Zero-point energy of singlet HSiF with the exact kinetic energy

In singlet HSiF, let ρ₁ and ρ₂ be the vectors from the central Si to H and F, in units of 1.538 and 1.62 Å, and θ the angle between them. Put uᵢ = 1/|ρᵢ|, zᵢ = 1 − uᵢ and d = cos θ + 0.113. With the commonest isotopes and the centre of mass removed, in cm⁻¹,

H = −7.071∇₁² − 0.3381∇₂² − (0.5047∇₁ + 0.4792∇₂)² + V₁ + V₂ + (7.071u₁² + 0.3381u₂²)(3320d² + 360d³) + W,
V₁ = 130000z₁² − 29000z₁³ + 10000z₁⁶,
V₂ = 308000z₂² − 396000z₂³ + 20000000z₂⁶,
W = 16000z₁z₂ + 2900z₁u₁d − 18000z₂u₁d.

The potential was fitted to B3LYP/def2-TZVPP gradients near equilibrium, except for the sixth powers, which were added to keep each Vᵢ above most of its quadratic term. The rounded numbers define H. Bound the lowest of its levels E₀ ≤ E₁ ≤ … with zero angular momentum. All claims are about this model, not about experiment.

Bounds, including any figure marked "at least", are rounded outwards (lower ones down, upper ones up), and the coefficients of inequalities in the safe direction. Gaps and percentages come from the printed bounds.

Three steps lead to a solvable operator below H. The term with the sum of gradients is the central Si atom's kinetic energy, which is nonnegative and is dropped. By Sturm's theorem V₁ ≥ 110000z₁² and V₂ ≥ 257000z₂². And completing squares, 16000z₁z₂ ≥ −3030z₁² − 21200z₂², 2900z₁u₁d ≥ −1220z₁² − 245·7.071u₁²d² and −18000z₂u₁d ≥ −46800z₂² − 245·7.071u₁²d²; the bend on the other bond is lowered by the same 490d², to match.

At zero angular momentum ψ depends only on the lengths ρᵢ and on c = cos θ, and on ρ₁ρ₂ψ each −∇ᵢ² acts as −∂²/∂ρᵢ² + uᵢ²L², with L² = −∂_c(1 − c²)∂_c. What is left therefore separates, since both bonds see the same angular operator L² + 2830d² + 360d³. Its lowest levels λ are at least 52.07 and 156.63, as found in Legendre polynomials with the potential among high degrees replaced by its minimum.

Each bond is then a Kratzer problem k(−∂²/∂ρ² + λu²) + Dz², with levels D(1 − g/n²) for g = D/k and n = v + ½ + √(g + λ + ¼), v = 0, 1, …. For Si–H, k = 7.071 and D = 110000 − 3030 − 1220 = 105750, so g ≈ 14955.5 and the lowest has n − √g ≈ 0.713727 and an energy of at least 1223.63. For Si–F, k = 0.3381 and D = 257000 − 21200 − 46800 = 189000, so g ≈ 559006 and the lowest has n − √g ≈ 0.534988 and an energy of at least 270.18. Adding the two bonds' energies at the same λ, for quanta (v₁, v₂, angular), gives E₀ ≥ 1493.81 from (0, 0, 0), E₁ ≥ 1997.29 from (0, 1, 0), E₂ ≥ 2249.36 from (0, 0, 1) and E₃ ≥ 2498.76 from (0, 2, 0) (100 ms).

That bound on E₀ is 315.7 under the best upper bound below, or 17% of E₀. In the best trial state below (uncertified), the central atom's kinetic energy accounts for 110.4 of it, the lowered stretching curves for 107.4 and the cross terms for 89.9; the other 8 is gained by relaxing the state.

Now take ρ₁^133.6 exp(−133ρ₁) ρ₂^738 exp(−737ρ₂) (1 − cos θ)^31(1 + cos θ)^24 times a polynomial in ρ₁, ρ₂ and cos θ. All integrals are rational multiples of its norm (4.2 s). The Ritz energy ε is an upper bound, and with E₁ ≥ 1997.29 and the variance σ², Temple's lower bound is ε − σ²/(1997.29 − ε), provided that the denominator is positive.

degree | functions | ε | σ² | Temple's bound | gap/E₀
0 | 1 | 1818 | 13020 | 1745 | 4.0%
2 | 10 | 1809.9 | 1178 | 1803.5 | 0.35%
4 | 35 | 1809.51 | 35.17 | 1809.31 | 0.011%
6 | 84 | 1809.494 | 1.998 | 1809.482 | 0.00066%
8 | 165 | 1809.49292 | 0.1798 | 1809.49195 | 5.4×10⁻⁵%
10 | 286 | 1809.49290 | 0.02191 | 1809.49277 | 7.2×10⁻⁶%

So 1809.49277 ≤ E₀ ≤ 1809.49290 for singlet HSiF. The harmonic frequencies of this H are 1953.0, 872.5 and 830.3, and half their sum, 1827.9, is too high by at least 18. The best state has ⟨z₁⟩ = 0.0117, ⟨z₂⟩ = 0.00240 and ⟨d⟩ = −0.0018, uncertified.

Gaps and ratios use the printed bounds unless stated. Intermediate decimals and uncertified values are each rounded from full precision. The final lower bound is the row of degree 10.